Slowest relaxation of a stirred mixture of 4 species

N particles react by
2A ⇌ A + C, k = 6 forward, 2 back
2A ⇌ C + D, k = 9 forward, 1 back
A + D ⇌ C + D, k = 6 forward, 2 back
2B ⇌ B + D, k = 3 forward, 1 back
2B ⇌ C + D, k = 9 forward, 1 back
B + C ⇌ 2C, k = 6 forward, 2 back
at rates k·nn′/N, or k·n(n − 1)/N for like reactants. Bound the master equation's least nonzero decay rate Δ, over all compositions, as N → ∞.

All bounds are rounded outwards (lower ones down, upper ones up). The percentage width comes from the printed bounds.

Write dp/dt = −Hp/N. Detailed balance holds at A:B:C:D = 1:1:3:3, so H is similar to a sum of positive terms hᵢⱼ, one for each pair of particles. Two particles: H = [[30,−2,0,0,0,−1], [−12,2,0,0,0,0], [0,0,6,0,0,−2], [0,0,0,24,−1,−1], [0,0,0,−6,1,0], [−18,0,−6,−18,0,4]] on AA,AC,AD,BB,BD,CD; H = [[6,−4], [−6,4]] on BC,CC; and H = 0 on any other pair. So a pair term has norm at most 31.544.

Upper bounds. The fractions obey a′ = −24a² + 2ac − 6ad + 4cd, b′ = −21b² − 6bc + bd + 2c² + 2cd, c′ = 15a² − 2ac + 6ad + 9b² + 6bc − 2c² − 4cd, d′ = 9a² + 12b² − bd − 2cd. Near an equilibrium, linear observables are eigenfunctions up to an error of order 1/√N, so each nonzero eigenvalue x of the linearized dynamics is at least Δ. Among the species present, its matrix is minus the Jacobian. For absent species it is instead minus the rate matrix of one such particle in that background, which counts as lost when a reaction leaves two of them. For example, by composition A:B:C:D,
0:0:0:1 has [[6,0,−2,0], [0,1,0,0], [−6,0,4,0], [0,0,0,0]], x(x − 1)(x² − 10x + 12) = 0, so Δ ≤ 1.
1:1:3:3 has [[60,0,−14,−6], [0,57,−12,−7], [−42,−36,20,6], [−18,−21,6,7]]/8, x(16x³ − 288x² + 1352x − 747) = 0, so Δ ≤ 0.6356.

Lower bounds. H² sums products of pair terms that coincide (≥ 0), share one particle (T) or are disjoint (R ≥ 0). If T + tR ≥ κH for n particles and some fixed t, averaging over the n-subsets of N particles gives T + tR(n − 3)/(N − 3) ≥ κH(N − 2)/(n − 2). For large N the left side is at most H², so Δ ≥ κ/(n − 2).

Lower bounds on Δ as n grows. Knabe's version uses only the n-particle gap ε and the pair term's norm, and the other columns are κ/(n − 2):
n | largest matrix | gap ε of H ≥ | Knabe (ε − 31.544)/(n − 2) | t = 0 | t = 1 | t = 100 | seconds
3 | 19 | 0.7414 | none | fails (≈ −15) | fails (≈ −15) | fails (≈ −15) | 0.01
4 | 34 | 1.111 | none | fails (≈ −8.8) | fails (≈ −6.8) | fails (≈ −0.90) | 0.02
5 | 55 | 1.485 | none | fails (≈ −6.2) | fails (≈ −3.8) | fails (≈ −0.0084) | 0.03
7 | 119 | 2.347 | none | fails (≈ −3.7) | fails (≈ −1.6) | 0.462 | 0.06
10 | 285 | 4.01 | none | fails (≈ −2.0) | fails (≈ −0.83) | 0.589 | 0.3

So 0.589 ≤ Δ ≤ 0.6356, a width of 7.3% of the upper bound. A worst state (uncertified) at n = 10, t = 100 has mean composition 11:11:37:41%, against 12.5:12.5:37.5:37.5% for the best equilibrium above.